How low can the lattice energy of rigid-ion AlOCl be, over all crystal structures?

Ions are modelled as classical hard spheres with central point charges: Al³⁺ of radius 0.55 Å, O²⁻ of radius 1.4 Å and Cl⁻ of radius 1.8 Å. Two ions that don't overlap have the energy Z_i Z_j/r, with r in Å, so the unit is e²/(4πε₀ Å), about 14.4 eV. The radii only define a model, which needn't reproduce a real compound. Bound E₀, the infimum of the Ewald energy per formula unit over all periodic arrangements with the composition AlOCl, at any density and with any cell.

Bounds are rounded outwards (lower ones down, upper ones up), and the separate crystals' energies up. Gaps come from the printed bounds, as does the final percentage saved, which is rounded up.

Onsager spreads each charge over its ion's surface. By Newton's theorem no pair energy changes, and the total with the self-energies Z²/(2R) is a nonnegative field energy. So E₀ ≥ −(9/0.55 + 4/1.4 + 1/1.8)/2 ≈ −(16.3636 + 2.8571 + 0.5556)/2 ≥ −9.89. Shells of like sign may overlap, since that only lowers their repulsion. So the cations' shells can grow by δ if the anions' shrink by δ. The best δ solves 9/(0.55 + δ)² = 4/(1.4 − δ)² + 1/(1.8 − δ)², and δ = 0.6 gives E₀ ≥ −(9/1.15 + 4/0.8 + 1/1.2)/2 ≈ −(7.8261 + 5 + 0.8333)/2 ≥ −6.83.

The contact distances are Al–Al 1.1, Al–O 1.95, Al–Cl 2.35, O–O 2.8, O–Cl 3.2, Cl–Cl 3.6, and the radius ratios are 0.39 and 0.31. Each structure type (or its antitype) below has its free parameters tuned within a range and is shrunk until ions touch. Only the nearest shells are listed.
type | O around Al | Cl around Al | touching, to 0.5% | volume (Å³) | E, at most
PbFCl (c/a = 1.84) | 4 at 2.11, 8 at 4.49 | 1 at 3.25, 4 at 3.32 | O–O, O–Cl, Cl–Cl | 57.2 | −4.981
half-Heusler | 4 at 2.77, 12 at 5.31 | 4 at 2.77, 12 at 5.31 | O–Cl | 65.5 | −4.227
The first is P4/nmm (origin choice 1) with a = 3.961 and c/a = 1.842, Al at (0, 1/2, 0.1), O at (0, 0, 0), Cl at (0, 1/2, 0.655). Separate crystals, (1/3) Al₂O₃ (corundum type, −12.395 each) + (1/3) AlCl₃ (ReO₃ type, −3.517 each), give −5.304, which is lower.
The PbFCl type lies 1.849 above the better smearing bound. No shells overlap in it, so all of that is field energy.

More generally, replace each pair energy by a smooth h_ij(r) that is no larger beyond contact. If the matrix of Fourier transforms ĥ_ij(k) is positive semidefinite, the sum of h over all pairs and self-pairs is a sum of squares over k, so E₀ ≥ −[h_AlAl(0) + h_OO(0) + h_ClCl(0)]/2. A semidefinite program takes h_ij as a Gaussian-smoothed pair energy plus a polynomial in r² times a Gaussian, and interval arithmetic verifies it. Its dual is the relaxed optimum, a set of neighbour shells (uncertified, and counted only above 0.02 neighbours) that no crystal need have. Gaps are relative to the best lattice energy found.
method | O touching Al | Cl touching Al | h_AlAl(0), h_OO(0), h_ClCl(0) | lower bound | gap | seconds (per Gaussian width)
ionic radii | – | – | 16.364, 2.857, 0.556 | −9.89 | 86% | –
shifted radii | – | – | 7.826, 5.000, 0.833 | −6.83 | 29% | –
degree 3 | 4.39 | 2.58 | 5.7671, 5.0783, 0.9192 | −5.883 | 11% | 0.4
degree 7 | 4.05 | 1.7 | 5.7819, 4.8140, 0.8184 | −5.708 | 7.6% | 0.8
degree 15 | 4.01 | 1.63 | 5.765, 4.808, 0.810 | −5.692 | 7.3% | 1.3
degree 23 | 4.01 | 1.63 | 5.765, 4.808, 0.810 | −5.692 | 7.3% | 2.2
So −5.692 ≤ E₀ ≤ −5.304.

nearest shells | relaxed optimum | PbFCl type
Al around Al | 11.2 at 3.50, 2.95 at 4.28 | 4 at 3.16, 4 at 3.96
O around Al | 4.01 at 1.95, 12.2 at 3.76 | 4 at 2.11, 8 at 4.49
Cl around Al | 1.63 at 2.35, 4.24 at 4.18 | 1 at 3.25, 4 at 3.32
O around O | 11 at 2.80, 9.49 at 4.21 | 4 at 2.80, 4 at 3.96
Cl around O | 4.54 at 3.20, 3.37 at 4.64 | 4 at 3.20, 8 at 5.09
Cl around Cl | 0.57 at 5.07, 17 at 7.50 | 4 at 3.60, 4 at 3.96
Without the hard cores between like charges, the bound falls to −6.114, and the optimum has O–O pairs at 2.14 and O–Cl pairs at 2.64.

So forming AlOCl from the separate crystals above can save at most 7.4% of their lattice energy.